⁵²Mn in the d3/2–f7/2 shell model with a Gaussian force, spin 5

⁵²Mn is modelled as nine protons and eleven neutrons outside an inert ³²S core, in the finite basis of the orbits 0d3/2 and 0f7/2 at ε = 0 and 2.9 MeV. They interact only through the force v exp(−r₁₂²/b²), for oscillator orbitals of length b, with v = −30, −30, 0 and 0 MeV in triplet-even, singlet-even, triplet-odd and singlet-odd states. Bound E, the lowest of the 39 levels with spin I = 5 and either parity.

Bounds are rounded outwards (lower ones down, upper ones up). Gaps come from the printed numbers.

Diagonal elements of the interaction V, in MeV:
d3/2–d3/2, J = 0…3: −1.65, −1.37, −0.52, −1.97
d3/2–f7/2, J = 2…5: −2.42, −1.31, −0.81, −1.84 (T = 0) and −0.05, −0.33, −0.05, −1.51 (T = 1)
f7/2–f7/2, J = 0…7: −1.98, −1.18, −0.84, −0.87, −0.41, −0.83, −0.28, −1.94
Between J = 0 pairs in d3/2, f7/2, V ≈ [−1.65, −1.53; −1.53, −1.98].

Average over all determinants of protons (d3/2)⁴ (f7/2)⁵, neutrons (d3/2)⁴ (f7/2)⁷. Pair counts times means of the unrounded V, isospin 0 then 1, are 10·(−1.7876) + 18·(−0.7080) for d3/2–d3/2, 24·(−1.5236) + 72·(−0.6148) for d3/2–f7/2 and 19.6875·(−1.3300) + 46.3125·(−0.4810) for f7/2–f7/2. With Σε = 34.8, this centroid, taken without regard to spin, is −125.11.

H is the sum over 190 pairs of V + (ε₁ + ε₂)/19, whose lowest eigenvalues, with their (J, T), are at least −3.195 (0⁺, 1), −2.264 (2⁻, 0), −2.080 (1⁺, 0), −2.077 (3⁺, 0), −1.687 (5⁻, 0), −1.636 (7⁺, 0) and −1.359 (5⁻, 1). So E ≥ 190·(−3.195) ≥ −607.05. By Yang's bound one pair state holds at most 20·6/(2·24) = 5/2 pairs, so filling the multiplets gives E ≥ (15/2)·(−3.195) + (25/2)·(−2.264) + (15/2)·(−2.080) + (35/2)·(−2.077) + (55/2)·(−1.687) + (75/2)·(−1.636) + 80·(−1.359) ≥ −320.68.

Minimizing ⟨H⟩ over two-body density matrices that obey necessary conditions gives a lower bound. Coupled to good angular momentum, the matrix has 24 entries, with ⟨I²⟩ = 30 (which fixes the spin only on average) and ⟨T²⟩ ≥ 2. D, Q and G require ⟨O†O⟩ ≥ 0 for O = aa, a†a† and a†a, and T1 and T2 require ⟨O†O + OO†⟩ ≥ 0 for a†a†a† and a†a†a, in blocks labelled by the rank, parity and isospin of O. Where a row's optimum clearly violates a block not yet imposed, one is named. The last row gives up isospin averaging, to fix exactly Z = 9 valence protons.
conditions | blocks, largest size | E ≥ | gap | violated eigenvalue | time
D | 16, 2 | −470.85 | 23104% | G(1⁺, 0): −20 | 10 ms
DQ | 32, 2 | −132.45 | 393% | G(5⁺, 0): −0.12 | 30 ms
DG | 40, 2 | −131.71 | 343% | Q(5⁺, 0): −0.19 | 30 ms
DQG | 56, 2 | −129.74 | 211% | T2(9/2⁻, 1/2): −0.084 | 40 ms
+T1 | 89, 7 | −129.74 | 211% | T2(9/2⁻, 1/2): −0.084 | 0.1 s
+T2 | 128, 20 | −128.87 | 152% | – | 0.3 s
+sharp Z | 142, 40 | −128.26 | 111% | – | 0.8 s
From above, diagonalization in the better parity sector (60 states, 0.1 s) gives −126.60. So −128.26 ≤ E ≤ −126.60 MeV, with the lower bound from the +sharp Z row, whose own certificate isn't printed. Gaps to that upper bound are shares of 1.49 MeV, the trial state's gain below the centroid.

In the trial state, the DQG certificate's squares make up its gap of 3.14 MeV (G 71%, Q 29%). Of its 24 G blocks, these matter most. Listed, from unrounded values, are the lowest eigenvalue at the DQ optimum, the MeV lost if the block is dropped, its squares' value in the trial state, and the main transitions in its leading square.
block | eigenvalue | loss | value | transitions
(7⁺, 0) | −0.11 | 0.18 | 1.50 | 100% f7/2→f7/2
(3⁺, 0) | −0.11 | 0.11 | 0.19 | 80% d3/2→d3/2, 20% f7/2→f7/2
(5⁺, 0) | −0.12 | 0.10 | 0.33 | 100% f7/2→f7/2
(5⁻, 0) | −0.07 | 0.089 | 0.11 | 95% f7/2→d3/2, 5% d3/2→f7/2
(2⁻, 0) | −0.07 | 0.061 | 0.07 | 96% f7/2→d3/2
(1⁺, 0) | −0.06 | 0.047 | 0.01 | 100% d3/2→d3/2

The orbits' occupations (uncertified), and the number of pairs in the fullest J = 0 isotriplet:
optimum | d3/2 | f7/2 | pairs
DQ | 7.76 | 12.24 | 4.90
DQG | 7.92 | 12.08 | 3.53
+T1 | 7.92 | 12.08 | 3.53
+T2 | 7.92 | 12.08 | 3.19
diagonalization | 7.97 | 12.03 | 3.00

The lowest level of each of these spins, with the same H, has these two lower bounds and upper bound:
I | DQG | +T2, proton number fixed exactly | E ≤
0 | −129.88 | −127.72 | −125.98
1 | −129.87 | −128.12 | −126.68
2 | −129.85 | −128.27 | −127.18
3 | −129.83 | −128.33 | −126.72
4 | −129.79 | −128.33 | −127.11
5 | −129.74 | −128.26 | −126.60
6 | −129.66 | −128.10 | −127.40
These figures can't order I = 0, 1, 2, 3, 4 or 5 against I = 6. A mixture of the I = 2 and 6 trial states has the same ⟨I²⟩ as I = 5 and an energy of at most −127.32, so no further positivity condition could lift that spin's bound above that energy.